Weighted cluster bounds for the t–Jz model on the chain of linked squares at n = 7/8

Spin-½ electrons move on an infinite one-dimensional lattice with sites A, B, C and D in each cell, and the operators c are projected so that no site is doubly occupied. Each cell's bonds, with the far end's cell offset in brackets, are of two types:
  α (in squares): A–B, A–C, B–D, C–D
  β (links): D–A(1)
Coordination numbers are 3 for A and D, and 2 for B and C.

  H = Σ_bonds [−t T_ij + Jz(Sᶻ_i Sᶻ_j − (1/4) n_i n_j)],

with T_ij = Σ_σ (c†_iσ c_jσ + h.c.), n_i = n_i↑ + n_i↓ and S_i the spin at i. Here t = 1 and Jz = 1. There are n = 7/8 electrons per site, or 7/2 per cell, with any magnetization, and e is the ground-state energy per site. How well do clusters of 2 to 10 sites bound e from below?

Bounds are rounded outwards (lower ones down, upper ones up), and levels are rounded down unless marked “about”; a tiny safety margin can shift even round values. Unless stated otherwise, gaps and percentages come from the printed numbers.

Single bonds. Sharing each site's terms equally among its bonds writes H − μ Σ n_i, with μ = 1.2, as a sum of two-site operators h.
  α, 4 per cell (1 = A, 2 = B): h = −T_12 + Sᶻ_1 Sᶻ_2 − 0.25 n_1 n_2 − 0.4 n_1 − 0.6 n_2. With N = 0 to 2 electrons the lowest levels are 0, −0.5 − 0.1√101 ≥ −1.5050 and −1.5.
  β, 1 per cell (1 = D, 2 = A): h = −T_12 + Sᶻ_1 Sᶻ_2 − 0.25 n_1 n_2 − 0.4(n_1 + n_2). The levels are 0, −1.4 and −1.3.
A cell has ⟨Σ n_i⟩ = 3.5, so e ≥ [4 × (−1.505) − 1.4 + 1.2 × 3.5]/4 = −0.8050.

Upper bounds come from trial states. Uncorrelated sites, filled at random, have energy −245/1024. A Fermi sea with one fixed spin direction on each site in a quadrupled cell (hardly any net spin, densities that differ by up to 0.26 on equivalent sites) gives e ≤ −0.63709. A matrix-product state of bond dimension 16 gives e ≤ −0.71407. A gap is the distance from a lower bound to −0.71407, relative to the energy −245/1024 + 0.71407 ≈ 0.47481 gained over the uncorrelated sites.

Anderson's clusters. Averaging a ground state over the lattice's symmetries keeps its energy and gives equivalent terms equal means. The equivalent sites are A ~ D and B ~ C. So if a cluster operator h has the same total coefficient, for each type of term, as one cell of H − μ Σ n_i, then 4e − 3.5μ = ⟨h⟩, which is at least the lowest level λ of h over all sectors of particle number and Sᶻ. Each bound has its own best μ, and a cluster's means refer to a mixture of the lowest states of h with the right density. The table gives the lower bound on e when each total is shared equally, and when the shares are optimized. Sites are named by position, so B1 is site B of cell 1.
row | sites | shape | bonds | largest sector | equal weights | optimized | gap | seconds
(a) | B0 D0 A1 | path | 1α 1β | 6 | −0.79812 | −0.78320 | 15% | <0.1
(b) | B0 C0 D0 A1 | star | 2α 1β | 12 | −0.77352 | −0.74476 | 6.5% | <0.1
(c) | A0 B0 C0 D0 A1 | 4-ring, one dangling site | 4α 1β | 30 | −0.73884 | −0.72396 | 2.1% | 0.1
(d) | D0 A1 B1 C1 D1 A2 | 4-ring, two dangling sites | 4α 2β | 90 | −0.72709 | −0.72082 | 1.4% | 0.1
(e) | A0 B0 C0 D0 A1 B1 C1 | 4-ring, three dangling sites | 6α 1β | 210 | −0.74450 | −0.72189 | 1.6% | 0.6
(f) | A0 B0 C0 D0 A1 B1 C1 D1 | two 4-rings | 8α 1β | 560 | −0.75170 | −0.71764 | 0.75% | 0.9
(g) | A0 B0 C0 D0 A1 B1 C1 D1 A2 | two 4-rings, one dangling site | 8α 2β | 1680 | −0.72798 | −0.71671 | 0.56% | 4
(h) | D0 A1 B1 C1 D1 A2 B2 C2 D2 A3 | two 4-rings, two dangling sites | 8α 3β | 4200 | −0.72271 | −0.71630 | 0.47% | 10
With equal weights (e), (f) and (g) each lose to some smaller cluster. Optimized, (d) with 6 sites beats every equal-weight row.

Number the sites as listed, from 1. Row (a) has bonds α 12, β 23. Its optimized weights, at μ = 1.27, round to
  h = −4 T_12 − T_23 + 4 Sᶻ_1 Sᶻ_2 + Sᶻ_2 Sᶻ_3 − n_1 n_2 − 0.25 n_2 n_3 − 2.04 n_2 − 0.5 n_3 − 2.54 n_1.
With 0, 1, 2, … electrons the lowest levels are about 0.00, −6.38, −7.574, −7.580. The proved minimum gives e ≥ [−7.58001 + 1.27 × 3.5]/4 ≥ −0.78376. A separate certificate, not shown, has less rounded coefficients, and its own minimum over all particle numbers gives −0.78320.

Row (c) has bonds α 12 13 24 34, β 45. Its optimized weights, at μ = 0.79, round to
  h = −1.51(T_12 + T_13)/2 − 2.49(T_24 + T_34)/2 − T_45 + 1.22(Sᶻ_1 Sᶻ_2 + Sᶻ_1 Sᶻ_3)/2 + 2.78(Sᶻ_2 Sᶻ_4 + Sᶻ_3 Sᶻ_4)/2 + Sᶻ_4 Sᶻ_5 − 0.21(n_1 n_2 + n_1 n_3)/2 − 0.79(n_2 n_4 + n_3 n_4)/2 − 0.25 n_4 n_5 − 0.41 n_1 − 0.82 n_4 − 0.35 n_5 − 1.58(n_2 + n_3)/2.
The levels are about 0.00, −2.98, −4.83, −5.45, −5.662, −5.660. The proved minimum gives e ≥ [−5.66222 + 0.79 × 3.5]/4 ≥ −0.72431. A separate certificate with less rounded coefficients gives −0.72396.

Row (d) has bonds α 23 24 35 45, β 12 56. Its optimized weights, at μ = 0.767, round to
  h = −4(T_23 + T_24 + T_35 + T_45)/4 − (T_12 + T_56)/2 + 4(Sᶻ_2 Sᶻ_3 + Sᶻ_2 Sᶻ_4 + Sᶻ_3 Sᶻ_5 + Sᶻ_4 Sᶻ_5)/4 + (Sᶻ_1 Sᶻ_2 + Sᶻ_5 Sᶻ_6)/2 − (n_2 n_3 + n_2 n_4 + n_3 n_5 + n_4 n_5)/4 − 0.25(n_1 n_2 + n_5 n_6)/2 − 0.357(n_1 + n_6)/2 − 1.177(n_2 + n_5)/2 − 1.534(n_3 + n_4)/2.
The levels are about 0.00, −2.73, −4.57, −5.08, −5.44, −5.568, −5.568. The proved minimum gives e ≥ [−5.56801 + 0.767 × 3.5]/4 ≥ −0.72088. A separate certificate with less rounded coefficients gives −0.72082.

Row (f) has bonds α 12 13 24 34 56 57 68 78, β 45. In its certificate, at μ = 0.72, h is the sum over rows of the coefficient times the average of the operators.
operators | equal share | mean at equal shares (uncertified) | optimized coefficient, rounded
T_ij on α bonds, total −4:
  T_12, T_13, T_68, T_78 | 1/2 | 0.11 | −1.37
  T_24, T_34, T_56, T_57 | 1/2 | 0.30 | −2.63
Sᶻ_i Sᶻ_j on α bonds, total 4:
  Sᶻ_1 Sᶻ_2, Sᶻ_1 Sᶻ_3, Sᶻ_6 Sᶻ_8, Sᶻ_7 Sᶻ_8 | 1/2 | −0.22 | 0.93
  Sᶻ_2 Sᶻ_4, Sᶻ_3 Sᶻ_4, Sᶻ_5 Sᶻ_6, Sᶻ_5 Sᶻ_7 | 1/2 | −0.11 | 3.07
n_i n_j on α bonds, total −1:
  n_1 n_2, n_1 n_3, n_6 n_8, n_7 n_8 | 1/2 | 0.87 | −0.17
  n_2 n_4, n_3 n_4, n_5 n_6, n_5 n_7 | 1/2 | 0.63 | −0.83
n_i on A and D, total −1.44:
  n_1, n_8 | 1/2 | 0.96 | −0.39
  n_4, n_5 | 1/2 | 0.71 | −1.05
The terms that leave no choice add −T_45 + Sᶻ_4 Sᶻ_5 − 0.25 n_4 n_5 − 1.44(n_2 + n_3 + n_6 + n_7)/4.
The levels are about 0.00, −2.07, −3.40, −4.28, −5.00, −5.21, −5.387, −5.391, −5.380. The proved minimum gives e ≥ [−5.39110 + 0.72 × 3.5]/4 ≥ −0.71778. A separate certificate with less rounded coefficients gives −0.71764. Equal weights let ⟨n_1⟩ exceed ⟨n_4⟩ by 0.25, and the optimum brings both to about 0.85.

Reweighting (f) gains 0.03406, or 91% of its gap at equal weights. By the unrounded bounds of separate runs, reweighting only Sᶻ_i Sᶻ_j gives 90% of that gain, only n_i n_j gives 63%, only n_i gives 63% and only T_ij gives 50%. Reweighting all but Sᶻ_i Sᶻ_j gives 67%, all but n_i n_j gives over 99%, all but n_i gives over 99% and all but T_ij gives 94%.

The gap 0.00357 of (f) splits among the terms of H by the difference of their uncertified means:
term | coefficient per site | mean in the bound | in the best trial state | part of the gap
T_ij on α bonds | −1 | 0.22075 | 0.21653 | 0.00422
T_ij on β bonds | −0.25 | 0.28816 | 0.27816 | 0.00250
Sᶻ_i Sᶻ_j on α bonds | 1 | −0.15325 | −0.15588 | −0.00263
n_i n_j on α bonds | −0.25 | 0.75000 | 0.75036 | −0.00009
Sᶻ_i Sᶻ_j on β bonds | 0.25 | −0.16228 | −0.16386 | −0.00040
n_i n_j on β bonds | −0.0625 | 0.69635 | 0.69726 | −0.00006
These approximate parts add up to 0.00354.

Result: −0.71630 ≤ e ≤ −0.71407, a gap of 0.47%. The lower bound comes from row (h), by a separate certificate that is not shown. The best mean-field energy found, −0.63709, is too high by 0.07698 to 0.07921.